Stability against breakup of charges (+2, −3, +2, −1) of masses (10, 5, 1, 1) in a plane

Four point charges move in a continuous plane, with H = Σ pᵢ²/2mᵢ + Σᵢ<ⱼ qᵢqⱼ/rᵢⱼ and ħ = 1. Particles 1 to 4 have charges +2, −3, +2, −1 and masses 10, 5, 1, 1. E is the bottom of the spectrum, at zero total momentum. Labels such as 12 name groups of particles. Is there a bound state, and by how much?

All bounds are rounded outwards (lower ones down, upper ones up). Percentages come from the printed numbers and, except the first trial function's, are rounded down.

By the HVZ theorem the continuum starts at the lowest breakup into two fragments. A trial energy proves binding only against lower bounds on those. A fragment with no attraction counts as 0, and a pair with attraction −g/r and ν = 1/mᵢ + 1/mⱼ has −2g²/ν. Triples are bounded below by a verified local energy (Barta) or by their pairs. Upper bounds come from Gaussians or from their own breakups. Rounded outwards:
12: g = 6, ν = 0.3, energy −240
14: g = 2, ν = 1.1, energy [−7.273, −7.272]
23: g = 6, ν = 1.2, energy −60
34: g = 2, ν = 2, energy −4
123: [−249.964, −248.455], at least 3.5% below its pair 12
124: [−240.410, −240.000], not shown to be below its pair 12
134: [−7.287, −7.272], not shown to be below its pair 14
234: [−60.102, −60.000], not shown to be below its pair 23

The breakups are:
fragments | their charges | energy
123 + 4 | +1, −1 | [−249.964, −248.455]
12 + 34 | −1, +1 | −244
124 + 3 | −2, +2 | [−240.410, −240.000]
14 + 23 | +1, −1 | [−67.273, −67.272]
234 + 1 | −2, +2 | [−60.102, −60.000]
134 + 2 | +3, −3 | [−7.287, −7.272]
13 + 24 | +4, −4 | 0
The lowest is 123 + 4. If the lowest breakup has oppositely charged fragments, their 1/r tail binds them. Here every breakup is of that type. So the system is bound whatever a trial function gives.

A first trial function is exp(−Σ aᵢⱼrᵢⱼ²), with a₁₂ = 630, a₁₄ = 0.52, a₂₃ = 4.5, a₃₄ = 0.41 and the rest zero. Its kinetic energy is Σaν ≈ (630 × 0.3 + 0.52 × 1.1 + 4.5 × 1.2 + 0.41 × 2) ≈ 195.8. Each ⟨1/r⟩ is √(2π/Ω), where Ω is the pair's resistance in a network of conductances aᵢⱼ: Ω₁₂ = 0.001587, Ω₁₃ = 0.2129, Ω₁₄ = 1.117, Ω₂₃ = 0.2115, Ω₂₄ = 1.117, Ω₃₄ = 1.142. The potential energy is −6 × 62.92 + 4 × 5.433 − 2 × 2.372 − 6 × 5.450 + 3 × 2.372 − 2 × 2.346 ≈ −390.8. The total, about −195.0, is 22% short of −249.964.

Sums of such Gaussians, with every aᵢⱼ locally optimized as a random search adds terms, under a growing cap on their widths, give in ball arithmetic the upper bounds U. Margins are relative, and rounded down.
Gaussians | U | margin below −249.964 | below −248.455 (no proof) | seconds
1 | −195.5 | −21.8% | −21.4% | 0.02
3 | −243.8 | −2.47% | −1.88% | 0.09
8 | −248.4 | −0.626% | −0.0222% | 0.3
20 | −249.786 | −0.0713% | 0.535% | 1.1
60 | −250.213 | 0.0996% | 0.707% | 3.1
200 | −250.261 | 0.118% | 0.726% | 11

U first passes −249.964 with 60 Gaussians. The system is bound, by at least 0.297. A separate splitting of H into triples gives E ≥ −252.37, so the binding energy is at most 3.92.

In the last trial state (⟨1/r⟩ is rounded so as to raise the energy, and ⟨r⟩ is uncertified):
pairs | qᵢqⱼ | ⟨1/r⟩ | ⟨r⟩ | ⟨r⟩ of the pair alone
12 | −6 | 79.656 | 0.0252 | 0.0250
13 | +4 | 7.8254 | 0.248 | –
14 | −2 | 2.7388 | 0.617 | 0.275
23 | −6 | 8.3465 | 0.248 | 0.100
24 | +3 | 2.7167 | 0.617 | –
34 | −2 | 3.2401 | 0.611 | 0.500